The monomer–dimer gas on a three-dimensional net with coordination 4 and 6

The infinite net has sites A, B and C in each cell (r₁,r₂,r₃). The bonds are A–B, A–B(0,−1,0), A–C(−1,0,0), A–C(0,0,−1), B–B(0,0,1), B–C, B–C(0,1,0) and their translates, where a bare letter means cell 0. Dimers cover bonds, no two sharing a site, with activity z = 1/2. Bound the pressure p = lim (ln Z)/N per site.

Bounds are rounded outwards (lower ones down, upper ones up). Gaps and percentages come from the printed numbers.

By Heilmann–Lieb the matching polynomial's roots are real, with squares x ≤ 4(6 − 1) = 20. So p is the mean of g(x) = ½ ln(1 + (1/2)x), whose derivatives alternate in sign. By Godsil, ⟨xᵏ⟩ counts closed walks of length 2k on the tree of self-avoiding paths.

From A or C, the paths of 1, 2, … steps number 4, 16, 64, 230, 842, and the closed walks of 2, 4, … steps 4, 4² + 2×5 + 2×3 = 32, 4³ + 2×4×16 + 2×5² + 2×3² + 64 = 324, then 3678 and 44540.
From B, the paths of 1, 2, … steps number 6, 22, 78, 290, 1074, and the closed walks of 2, 4, … steps 6, 6² + 4×3 + 2×5 = 58, 6³ + 2×6×22 + 4×3² + 2×5² + 78 = 644, then 7670 and 95404.
With three rings of 4 bonds per cell, the mean first departs from that on the tree of all non-reversing paths at k = 4: 15050/3 − 8×3/3 = 15026/3.

For k = 0, 1, …, the moments mₖ = ⟨xᵏ⟩ begin 1, 14/3, 122/3, 1292/3, 15026/3, 184484/3, 2346236/3, 10195976. The means of (20 − x)xᵏ begin 46/3, 158/3, 1148/3, 10814/3, 116036/3, 1343444/3.

A Gauss, Radau or Lobatto rule replaces the spectrum by a few weighted nodes with the same moments up to order K, fixing none, one or both ends of x's range as nodes. The others are the roots of a polynomial that is orthogonal under the weight which vanishes at those ends. The rule integrates a Hermite interpolant of g, whose remainder has one sign, so rules with a node at 0 give lower bounds and the others upper bounds.
K = 1: Lobatto gives (23/30) g(0) + (7/30) g(20), so p ≥ 0.279.
   Gauss gives g(14/3), so p ≤ 0.602.
K = 2: Radau gives (85/183) g(0) + (98/183) g(61/7), so p ≥ 0.449.
   Radau gives 0.9256 g(79/23) + (85/1143) g(20) ≈ 0.463 + 0.089, so p ≤ 0.552.
K = 3: Lobatto gives 0.40424 g(0) + 0.56922 g(574/79) + 0.026541 g(20) ≈ 0 + 0.436 + 0.032, so p ≥ 0.468.
   Gauss, from the roots of 85x² − 1084x + 1602, gives 0.6830 g(1.706) + 0.3170 g(11.05) ≈ 0.211 + 0.297, so p ≤ 0.508.
K = 4: Radau, from the roots of 89x² − 1465x + 4553, gives 0.2934 g(0) + 0.4944 g(4.158) + 0.2122 g(12.30) ≈ 0 + 0.2780 + 0.2087, so p ≥ 0.486.
   Radau, from the roots of 6961x² − 79015x + 97677, gives 0.6292 g(1.412) + 0.3616 g(9.939) + 0.009234 g(20) ≈ 0.1680 + 0.3230 + 0.0111, so p ≤ 0.503.
K = 5: Lobatto, from the roots of 32559x² − 493268x + 1355561, gives 0.2680 g(0) + 0.48007 g(3.6068) + 0.24874 g(11.543) + 0.003195 g(20) ≈ 0 + 0.2474 + 0.2379 + 0.0038, so p ≥ 0.4891.
   Gauss, from the roots of 12021x³ − 243790x² + 1200529x − 865386, gives 0.4945 g(0.8669) + 0.3528 g(6.363) + 0.152722 g(13.0505) ≈ 0.08903 + 0.25237 + 0.15412, so p ≤ 0.4956.
K = 6: Radau, from the roots of 144231x³ − 3479661x² + 23533454x − 38755313, gives 0.2148 g(0) + 0.41117 g(2.4351) + 0.259590 g(8.14844) + 0.11447 g(13.542) ≈ 0 + 0.163729 + 0.210810 + 0.117355, so p ≥ 0.4918.
   Radau, from the roots of 10898597x³ − 206568037x² + 924307058x − 581692101, gives 0.460756 g(0.7501) + 0.356695 g(5.6832) + 0.181438 g(12.52) + 0.00111145 g(20) ≈ 0.07337 + 0.24004 + 0.17984 + 0.00133, so p ≤ 0.4946.

Gaps are relative to the last row's midpoint, p ≈ 0.493, and some odd K are skipped.
K | p ≥ | p ≤ | gap/p
6 | 0.4918 | 0.4946 | 0.57%
7 | 0.4922 | 0.4935 | 0.26%
8 | 0.49277 | 0.49329 | 0.11%
10 | 0.49294 | 0.49305 | 0.022%
12 | 0.492973 | 0.492995 | 0.0045%
13 | 0.4929768 | 0.4929863 | 0.0019%
These rules and 13 exact moments took 3 s. The Mayer series begins 7/6 − 61/24 + 323/36 − 7513/192 ≈ −31.53, with growing terms. At K = 8, knowing only x ≤ 40 gives p ≤ 0.49337, and having no ceiling p ≤ 0.49345, which multiply the gap by 1.2 and 1.3.

The covered share of the sites is ρ = ⟨zx/(1 + zx)⟩. Its derivatives in x alternate too, and the rules without the top node are Padé approximants. These are the first few.
ρ ≤ 14z/(3 + 14z) = 0.7000
ρ ≥ 98z/(21 + 183z) ≥ 0.4355
ρ ≤ (1190z + 4806z²)/(255 + 3252z + 4806z²) ≤ 0.5829
ρ ≥ (1246z + 9652z²)/(267 + 4395z + 13659z²) ≥ 0.5163
ρ ≤ (168294z + 1946498z² + 2596158z³)/(36063 + 731370z + 3601587z² + 2596158z³) ≤ 0.5504
K = 13 gives 0.539366 ≤ ρ ≤ 0.539457. The Bethe approximation, which ignores rings, gives p ≈ 0.49274, and that lies 0.048% of p below the lower bound.